The low levels of Li₆H₅²²⁺ as a centred octahedron with a larger concentric tetrahedron

Nucleus 1 (charge 1) is at the origin; nuclei 2–7 (charge 3) are 0.96 from the origin along ±x, ±y and ±z; nuclei 8–11 (charge 1) are 1.44 from the origin along (1,1,1), (1,−1,−1), (−1,1,−1) and (−1,−1,1). They are held fixed. An electron in ℝ³, at distances r₁, …, r₁₁ from them, has H = −½Δ − 1/r₁ − 3/r₂ − … − 3/r₇ − 1/r₈ − 1/r₉ − 1/r₁₀ − 1/r₁₁ in atomic units. Which levels lie below −13.005, and in what order?

Bounds are rounded outwards (lower ones down, upper ones up). Gaps come from the printed bounds.

The point group Td makes the sites within {2–7} and {8–11} equivalent. Its 5 symmetry sectors are named here by a function that belongs to each, about the centroid, (s) being the invariant one; (x²−y²) is 2-fold, and (x,y,z) and (z(x²−y²)) are 3-fold. The second level of (s) is called 2(s). One s orbital on each of the 11 sites spans 3×(s), 2×(x,y,z) and (x²−y²), and the 33 p orbitals span 2×(s), 6×(x,y,z), 2×(x²−y²) and 3×(z(x²−y²)).

The table gives the distances Rᵢⱼ and, from their unrounded values, the potential of the other charges Zⱼ and ⟨H⟩ (rounded up) in each nucleus's own 1s orbital.
site | to 1 | to 2–7 | to 8–11 | Σ Zⱼ/Rᵢⱼ | 1s energy
1 | – | 0.96 (×6) | 1.44 (×4) | 21.5 | −16.2
2 | 0.96 | 1.36 (×4), 1.92 | 1.18 (×2), 2.14 (×2) | 14.1 | −18.5
8 | 1.44 | 1.18 (×3), 2.14 (×3) | 2.35 (×3) | 13.8 | −12.4

By Birman–Schwinger, the levels below −(5.1)²/2 are as many as the eigenvalues above 5.1 of Σ ZᵢPᵢₙ/n, where Zᵢ is site i's charge and Pᵢₙ projects on its shell n of Sturmians (hydrogen orbitals with exponent 5.1) in the inner product of −½Δ + 13.005. Past shell N, replacing 1/n by 0 can only lower that count, and by 1/(N+1) only raise it. The larger count is finite once 23/(N+1) < 5.1, from N = 4 on. Interval arithmetic gives these numbers of levels in each sector, and of states in all:
N | (s) | (x,y,z) | (x²−y²) | others | states | time
2 | ≥0 | ≥0 | ≥0 | ≥0 | ≥0 | 10 ms
3 | ≥1 | ≥0 | ≥0 | ≥0 | ≥1 | 20 ms
4 | 1–7 | 0–10 | 0–4 | 0–3 | 1–54 | 50 ms
6 | 2–3 | 1–3 | 1 | 0 | 7–14 | 0.1 s
8 | 2 | 2–3 | 1 | 0 | 10–13 | 0.2 s
12 | 2 | 3 | 1 | 0 | 13 | 2.4 s
So exactly 13 states, not counting spin, lie below −13.005.

Moving the exponent from 5.1 until a count changes encloses each level E.
level | N=4 (0.3 s) | N=8 (0.6 s) | N=12 (4.4 s) | functions | last gap/(−E)
1(s) | [−25.0, −16.8] | [−21.42, −21.12] | [−21.333, −21.261] | 403 | 0.3%
2(s) | [−20.4, −9.1] | [−16.09, −15.38] | [−15.88, −15.72] | 403 | 1%
1(x,y,z) | [−24.8, −12.7] | [−19.24, −18.51] | [−19.02, −18.84] | 989 | 1%
2(x,y,z) | [−18.1, −7.9] | [−14.50, −14.23] | [−14.449, −14.421] | 989 | 0.2%
3(x,y,z) | [−16.9, −5.9] | [−13.8, −12.6] | [−13.52, −13.30] | 989 | 2%
1(x²−y²) | [−24.7, −9.8] | [−18.2, −16.8] | [−17.78, −17.47] | 595 | 2%
Of 11 pairs of levels in different sectors, these columns order 0, 11 and 11. N = 12 proves 1(s) < 1(x,y,z) < 1(x²−y²) < 2(s) < 2(x,y,z) < 3(x,y,z).

The first excitation, to 1(x,y,z), costs between 2.24 and 2.50.

With all lengths times 0.5, N = 12 gives 1(s) in [−38.597, −38.565], 1(x,y,z) in [−30.748, −30.686], 1(x²−y²) in [−24.71, −24.57], 2(s) in [−22.855, −22.841], 2(x,y,z) in [−21.403, −21.390] and 3(x,y,z) in [−17.460, −17.421]. So these levels have the same order at both sizes.